Bounding an observable with 2-RDM conditions: 7 electrons in 6 orbitals of the radical [N]=CN=NO with its N4–O bond stretched to 2.20 Å

The radical CH₂N₃O (SMILES [N]=CN=NO, with its heavy atoms numbered from the left), with its N4–O bond stretched from 1.37 to 2.20 Å. Bond lengths in Å: O–H7 0.97. We keep 7 electrons in 6 atom-centred combinations of ROHF/6-31G* orbitals of the doublet, and freeze the other 30. They are 1 = sp(O→H7), 2 = s(H7), 3 = sp(N1), 4 = p(N4→O), 5 = p(O→N4), 6 = p(N1).

H = Σ h_pq E_pq + ½ Σ (pq|rs)(E_pq E_rs − δ_qr E_ps), where E_pq = a_p†a_q + b_p†b_q, and a and b annihilate up and down electrons. Our bounds are for this finite model, defined by these rounded integrals, with h_pq = h_qp, (pq|rs) = (qp|rs) = (rs|pq) and all others zero. Repulsion integrals under 2 were replaced by their mean field. All energies are in millihartree.
h11 = −2868, h22 = −1882, h33 = −2480, h44 = −1710, h55 = −2443, h66 = −2149, h12 = −477, h14 = −8, h15 = −74, h16 = 1, h24 = −12, h25 = −4, h26 = 2, h34 = 11, h35 = −3, h36 = 18, h45 = −96, h46 = 44, h56 = −15
(11|11) = 1061, (11|22) = 546, (11|33) = 99, (11|44) = 249, (11|55) = 752, (11|66) = 107, (22|22) = 778, (22|33) = 90, (22|44) = 201, (22|55) = 411, (22|66) = 96, (33|33) = 766, (33|44) = 160, (33|55) = 106, (33|66) = 609, (44|44) = 690, (44|55) = 288, (44|66) = 184, (55|55) = 739, (55|66) = 116, (66|66) = 641
(12|12) = 19, (15|15) = 73, (25|25) = 7, (36|36) = 86, (45|45) = 6
(11|12) = 2, (11|16) = −2, (11|24) = −4, (11|25) = 6, (11|36) = −4, (11|45) = −4, (11|56) = 4, (22|12) = 43, (22|15) = −5, (22|24) = −9, (22|25) = −12, (22|36) = −3, (22|45) = 5, (22|56) = 2, (33|15) = 2, (33|25) = 2, (33|45) = −3, (33|46) = −5, (33|56) = 3, (44|15) = 14, (44|24) = −2, (44|25) = 12, (44|36) = −7, (44|45) = −11, (44|56) = −4, (55|12) = −13, (55|14) = 2, (55|15) = 11, (55|25) = 13, (55|36) = −4, (55|56) = 3, (66|15) = 2, (66|25) = 2, (66|45) = −4, (66|46) = −6, (66|56) = 2
(12|15) = 2, (12|25) = −3, (12|45) = 2, (14|15) = −2, (15|24) = 2, (15|25) = 4, (15|45) = 4

We want two-sided bounds on A = s6, the probability that p(N1) is singly occupied, in the lowest doublet. Which conditions matter for it? The variational 2-RDM (two-electron reduced density matrix) lower bound, or bootstrap, is a semidefinite program. Its unknowns are the one- and two-body moments (expectation values), and it minimizes ⟨H⟩ under conditions that the true state meets. The moments that it finds, the minimizer, need not be those of any state. They can be taken real, and averaged over spin rotations. For an open shell, averaging over rotations makes the program smaller but the bound weaker. We start with the sum rules ⟨N⟩ = 7, ⟨E_pq N⟩ = 7⟨E_pq⟩ and ⟨S²⟩ = ¾, and with ⟨O†O⟩ ≥ 0 for every O that removes two electrons (the P condition), adds two (Q) or moves one (G). To bound A, we minimize ⟨A⟩ or ⟨−A⟩ instead, with the ceiling ⟨H⟩ ≤ −11237.16, which is just above the energy of the trial state. At each step we try further conditions, going on to larger ones, up to a limit, if none gains much. We shortlist them by their results, and from that list keep the cheapest that narrows the range at least nine tenths as much as the best. Tables also give the gain in the energy bound.

For orbital 1, say, α1 = a1†a1, β1 = b1†b1, α1′ = 1 − α1, n1 = E11, m1 = 2 − n1, q1 = n1 − 1, S1 is its spin, and s1 projects on single occupation. A configuration lists the number of electrons in each orbital. We compare with a trial state, here the lowest doublet eigenvector, at −11237.164. Its main configurations, with their weights rounded down, are 112111 41.2%, 202111 33.8%, 112021 7.6%, 022111 5.5%, 202021 4.5%, 202201 2.4%. Numbers are computed in floating point unless they are called proved. Proved bounds are rounded outwards. Unproved energies and gains can be off by 1 in their last digit, as we round them so that they add up. Working uses the printed numbers, an expectation value given without working uses the unrounded moments, and a 0 may be a small number rounded.

The trial state has ⟨A⟩ = 0.99471. Adding λA to H, made Hermitian, would change its energy by λ⟨A⟩ − ½χλ² to second order, with χ = 0.0229 per hartree. So actual states with a small extra energy g can shift ⟨A⟩ by about √(2χg). P, Q and G bound the energy by −11240.073, which is g = 2.913 below the ceiling, and that suggests a range of ±0.01155. Diagonalizing H + λA for all λ shows that actual doublet states within that g shift it by −0.01790 and +0.00529 at most.

Step 1. The range is 0.97278 to 0.99996, a width of 0.02718. We always look at the end that is further from the trial state's value. Here that is the lower end, the minimizer of ⟨A⟩. We show a few of the moments, rounded, in units of 10⁻⁵. We mostly pick ones that differ a lot from the trial state's, or that A or a test below depends on.
moment | meaning | trial state | minimizer
s2 | s(H7) singly occupied | 51524 | 52041
s6 | p(N1) singly occupied | 99471 | 97278
S1·S5 | spin correlation of sp(O→H7) and p(O→N4) | 1688 | 2662
S4·S6 | spin correlation of p(N4→O) and p(N1) | −2939 | −13026
S5·S6 | spin correlation of p(O→N4) and p(N1) | 2782 | 10589
E64 | an electron from p(N4→O) to p(N1) | −7553 | −19491
E65n6 | an electron from p(O→N4) to p(N1), times electrons in p(N1) | −2262 | −4554
Against the trial state, the minimizer changes the terms of H that move no electrons by +2.87. Among the others, it saves most on moving an electron from p(N4→O) to p(N1) (−7.46).

In the first two steps we search separately for broken equations ⟨[H, E_pq]⟩ = 0, and may reserve a numbered test for one of them, even if other kinds of test promise more. To find the other numbered tests, we scan thousands of simple inequalities at the minimizer, and pick a few that it breaks, favouring short ones with a large estimated gain.

(1) An eigenstate's energy doesn't change to first order when p(O→N4) is rotated into p(N1), so ⟨[H, E65]⟩ = 0. We write out the commutator's largest terms, with the moments as plain numbers, and add the others last.
⟨[H, E65]⟩ = ⟨525 E65n6 + 112 E64 + 28 E54 + 623 E65m5 − 104 E65q4 − 473 E65 − 3 s5 + …⟩ = 525(−0.04554) + 112(−0.19491) + 28(0.72588) + 623(0.00955) − 104(0.05592) − 473(0.00668) − 3(0.81191) + 9.192 ≈ −21.683, which is impossible.

Erdahl's T1 condition is ⟨O†O + OO†⟩ ≥ 0 for any sum O of products of three annihilators. The three-body terms cancel.
(2) This tests the spins and occupations of sp(O→H7), s(H7) and p(O→N4) with the T1 operators u = a1a2b5 and v = a1b2a5, writing (u,v) for ⟨u†v + vu†⟩.
(u,u) = ⟨α1α2β5 + α1′α2′β5′⟩ = ⟨1 − α1 − α2 − β5 + α1α2 + α1β5 + α2β5⟩ = 100000 − 66935 − 33203 − 54618 + 154 + 34932 + 19662 = −8, which is already impossible
(v,v) = ⟨α1β2α5 + α1′β2′α5′⟩ = ⟨1 − α1 − β2 − α5 + α1β2 + α1α5 + β2α5⟩ = 100000 − 66935 − 33203 − 54618 + 26041 + 36707 + 19662 = 27654
(u,v) = ⟨−a2†b5†b2a5⟩ = −1805
For O = 15u + v, (O,O) = 225(−8) + 27654 + 30(−1805) = −28296, which is impossible. The trial state gives 10350.

(3) X = α1 + β1 + α2 + β2 + β5 − 2 takes integer values, so X(X − 1) ≥ 0.
⟨½X(X − 1)⟩ = ⟨3 − 2 α1 − 2 β1 − 2 α2 − 2 β2 − 2 β5 + α1β1 + α1α2 + β1α2 + α1β2 + β1β2 + α1β5 + β1β5 + α2β2 + α2β5 + β2β5⟩ = 300000 − 2(66935) − 2(66935) − 2(33203) − 2(33203) − 2(54618) + 41020 + 154 + 26041 + 26041 + 154 + 34932 + 36707 + 7182 + 19662 + 17857 = −38, which is impossible. The trial state gives 30.

T2 is like T1, but for products of a creator followed by two annihilators. T2′ extends T2 by letting each of its two squares add its own single annihilators, on any of the same orbitals, to O. Braces limit O to some orbitals. Three sets in braces give the orbitals for each of O's three factors. We can ask that a few orbitals have a positive reduced density matrix, with only the electron numbers and spins that the other orbitals can complete. Its higher moments are new unknowns, shared with any other condition on those orbitals. A triangle inequality says that the probabilities of an occupation pattern on three spin orbitals and of its opposite have a nonnegative sum. The Brillouin conditions are ⟨[H, E_pq]⟩ = 0, which holds in any eigenstate.
A condition's cost is its number of Lagrange multipliers: one for an equation or inequality, and r(r + 1)/2 for each spin block with r rows, which makes 2034 for P, Q and G.
To search for good orbitals for a type of condition, we estimate the gains of many choices for the end that we look at, solve with up to three of the most promising, and list the best for that end. Other candidates may just take the orbitals of a numbered test. In all we solve with 15 conditions, and list 10.
condition | cost | energy gain | least ⟨A⟩ | greatest ⟨A⟩ | width
(1) alone | 1 | 0.000 | 0.97689 | 0.99922 | 0.02233
T1 on {1}{2}{5} | 4 | 0.607 | 0.97600 | 0.99985 | 0.02385
Brillouin conditions | 15 | 0.000 | 0.97712 | 0.99907 | 0.02195
T1 on {1,2,5} | 37 | 1.157 | 0.97877 | 0.99958 | 0.02081
T2 on {1,4,5}†{2}{1,2} | 51 | 0.336 | 0.97465 | 0.99991 | 0.02526
(3) for every choice of orbitals | 60 | 0.044 | 0.97311 | 0.99996 | 0.02685
T2′ on {1,2} | 81 | 0.000 | 0.97278 | 0.99996 | 0.02718
T2′ on {4,5}†{1}{2} | 81 | 0.281 | 0.97438 | 0.99993 | 0.02555
density matrix of {1,2,5} | 104 | 1.502 | 0.98071 | 0.99926 | 0.01855
all triangle inequalities | 440 | 0.107 | 0.97348 | 0.99996 | 0.02648
The Brillouin conditions close 0% of the energy gap, but 19% of the range. We keep the density matrix of {1,2,5}.

Step 2. We look at the lower end, the minimizer of ⟨A⟩. The unit is now 10⁻⁴.
moment | meaning | trial state | minimizer
s6 | p(N1) singly occupied | 9947 | 9807
S1·S6 | spin correlation of sp(O→H7) and p(N1) | 9 | 50
S4·S6 | spin correlation of p(N4→O) and p(N1) | −294 | −1059
E64 | an electron from p(N4→O) to p(N1) | −755 | −1605
E45E64 | electrons from p(O→N4) to p(N4→O) and from p(N4→O) to p(N1) | −615 | −1614

(4) X = α1 + α2 + β6 − 1 takes integer values, so X(X − 1) ≥ 0.
⟨½X(X − 1)⟩ = ⟨1 − α1 − α2 − β6 + α1α2 + α1β6 + α2β6⟩ = 10000 − 6703 − 3310 − 4978 + 19 + 3325 + 1633 = −14, which is impossible. The trial state gives 10.1.

(5) This tests the amplitude for moving an electron from p(O→N4) to p(N1) with the T1 operators u = a4a5b5, v = a4a5b6 and w = a4a6b6.
(u,u) = ⟨α4α5β5 + α4′α5′β5′⟩ = ⟨1 − α4 − α5 − β5 + α4α5 + α4β5 + α5β5⟩ = 45
(v,v) = ⟨α4α5β6 + α4′α5′β6′⟩ = ⟨1 − α4 − α5 − β6 + α4α5 + α4β6 + α5β6⟩ = 104
(w,w) = ⟨α4α6β6 + α4′α6′β6′⟩ = ⟨1 − α4 − α6 − β6 + α4α6 + α4β6 + α6β6⟩ = 35
(u,v) = ⟨−b6†b5 + b6†b5α4 + b6†b5α5⟩ = −121
(u,w) = ⟨a6†b6†b5a5⟩ = −24
(v,w) = ⟨−a6†a5 + a6†a5α4 + a6†a5β6⟩ = 128
For O = u + v − w, (O,O) = 45 + 104 + 35 + 2(−121) − 2(−24) − 2(128) = −266, which is impossible. The trial state gives 27.6.

Doublet or quartet limits O to that spin. The stability condition is ⟨[O†, [H, O]]⟩ ≥ 0 for every combination O of the E_pq, which keeps N and S and so can't lower the energy.
We solve with 14 conditions, and list 10.
condition | cost | energy gain | least ⟨A⟩ | greatest ⟨A⟩ | width
(5) alone | 1 | 0.101 | 0.98211 | 0.99926 | 0.01715
Brillouin conditions | 15 | 0.038 | 0.98341 | 0.99800 | 0.01459
T1 on {4,5,6} | 37 | 0.279 | 0.98329 | 0.99913 | 0.01584
(4) for every choice of orbitals | 60 | 0.009 | 0.98079 | 0.99925 | 0.01846
density matrix of {1,2,6} | 104 | 0.023 | 0.98092 | 0.99925 | 0.01833
density matrix of {4,5,6} | 104 | 0.399 | 0.98448 | 0.99908 | 0.01460
T2′ on {5,6}†{4}{5,6} | 115 | 0.161 | 0.98246 | 0.99920 | 0.01674
quartet T1 | 210 | 0.169 | 0.98202 | 0.99914 | 0.01712
T1 on {1,4}{4,5,6}{2,4,5,6} | 396 | 0.817 | 0.98715 | 0.99832 | 0.01117
stability condition | 666 | 0.000 | 0.98071 | 0.99926 | 0.01855
We keep T1 on {1,4}{4,5,6}{2,4,5,6}.

Step 3. We look at the lower end, the minimizer of ⟨A⟩.
moment | meaning | trial state | minimizer
s6 | p(N1) singly occupied | 9947 | 9871
S4·S6 | spin correlation of p(N4→O) and p(N1) | −294 | −490
S5·S6 | spin correlation of p(O→N4) and p(N1) | 278 | 452
E64 | an electron from p(N4→O) to p(N1) | −755 | −1192
E65 | an electron from p(O→N4) to p(N1) | 74 | 91

We solve with 10 conditions, and list 6.
condition | cost | energy gain | least ⟨A⟩ | greatest ⟨A⟩ | width
Brillouin conditions | 15 | 0.026 | 0.98908 | 0.99715 | 0.00807
T1 on {1,2,4} | 37 | 0.002 | 0.98715 | 0.99832 | 0.01117
quartet T2 on {1,2,4,5} | 300 | 0.057 | 0.98750 | 0.99813 | 0.01063
density matrices of {1,2,3}, {1,2,4} and {1,3,4} | 312 | 0.014 | 0.98725 | 0.99829 | 0.01104
quartet T2 on {1,2,4,5,6}†{1,4,5}{2,4,5} | 465 | 0.069 | 0.98761 | 0.99810 | 0.01049
stability condition | 666 | 0.000 | 0.98715 | 0.99832 | 0.01117
We keep the Brillouin conditions.

Step 4. We look at the lower end, the minimizer of ⟨A⟩. The unit is now 10⁻⁵.
moment | meaning | trial state | minimizer
s6 | p(N1) singly occupied | 99471 | 98908
S2·S3 | spin correlation of s(H7) and sp(N1) | 0 | 22
S4·S6 | spin correlation of p(N4→O) and p(N1) | −2939 | −4798
S5·S6 | spin correlation of p(O→N4) and p(N1) | 2782 | 4416
E64 | an electron from p(N4→O) to p(N1) | −7553 | −10666

(6) While sp(N1) holds one electron, the other orbitals have spin 0 or 1, to make ½ in all. Then S3·S = ½(S² + S3² − (S − S3)²) is ¾ or −¼. So S3·S ≤ ¾ s3.
⟨S3·S⟩ = ⟨¾ s3 + S1·S3 + S2·S3 + S3·S4 + S3·S5 + S3·S6⟩ = ¾(113) + 21 + 22 + (−13) + (−15) + 6 ≈ 106
⟨¾ s3 − S3·S⟩ = ¾(113) − 106 = −21.25, which is impossible. The trial state gives 25.7.

We solve with 19 conditions, and list 10. From a long list like this one we also drop some at random, but never the best of all for that end.
condition | cost | energy gain | least ⟨A⟩ | greatest ⟨A⟩ | width
(6) alone | 1 | 0.000 | 0.98909 | 0.99715 | 0.00806
(6) for every choice of orbitals | 6 | 0.000 | 0.98909 | 0.99715 | 0.00806
T1 on {1,2,4,5} | 220 | 0.089 | 0.98952 | 0.99698 | 0.00746
density matrices of {1,2,3}, {1,2,4}, {1,2,6} and {4,5,6} | 416 | 0.035 | 0.98925 | 0.99709 | 0.00784
T2′ on {1,2,4} | 606 | 0.002 | 0.98909 | 0.99714 | 0.00805
stability condition | 666 | 0.000 | 0.98908 | 0.99715 | 0.00807
T1 on {1,4,5}{1,2,5,6}{2,4,5,6} | 796 | 0.201 | 0.99053 | 0.99677 | 0.00624
T1 on {1,2,4,5,6} | 875 | 0.209 | 0.99058 | 0.99674 | 0.00616
T1 on {1,4,5}{2,4,5,6}{1,2,3,5,6} | 1901 | 0.267 | 0.99097 | 0.99658 | 0.00561
T2 on {1,2,4,5,6}†{4,5}{1,2,4,5} | 2155 | 0.167 | 0.99024 | 0.99686 | 0.00662
We keep T1 on {1,4,5}{2,4,5,6}{1,2,3,5,6}.

For comparison, we add whole conditions to P, Q and G in place of ours.
condition | cost | energy gap | width | width with the Brillouin conditions too
all of T1 | 2695 | 0.364 | 0.00852 | 0.00603
all of T2′ | 30201 | 0.054 | 0.00329 | 0.00228

For the member of the multiplet with Sz = S, which S₊ annihilates, instead of the average over rotations, P, Q and G alone would cost 5772 and leave an energy gap of 1.996.

For the conditions that we kept, the Lagrange multipliers write A and −A as constants plus terms with nonnegative expectation values (sum-of-squares certificates, too long to print). Rounding them and the trial state, checking in exact arithmetic and rounding the result outwards proves 0.99097 ≤ ⟨A⟩ ≤ 0.99659.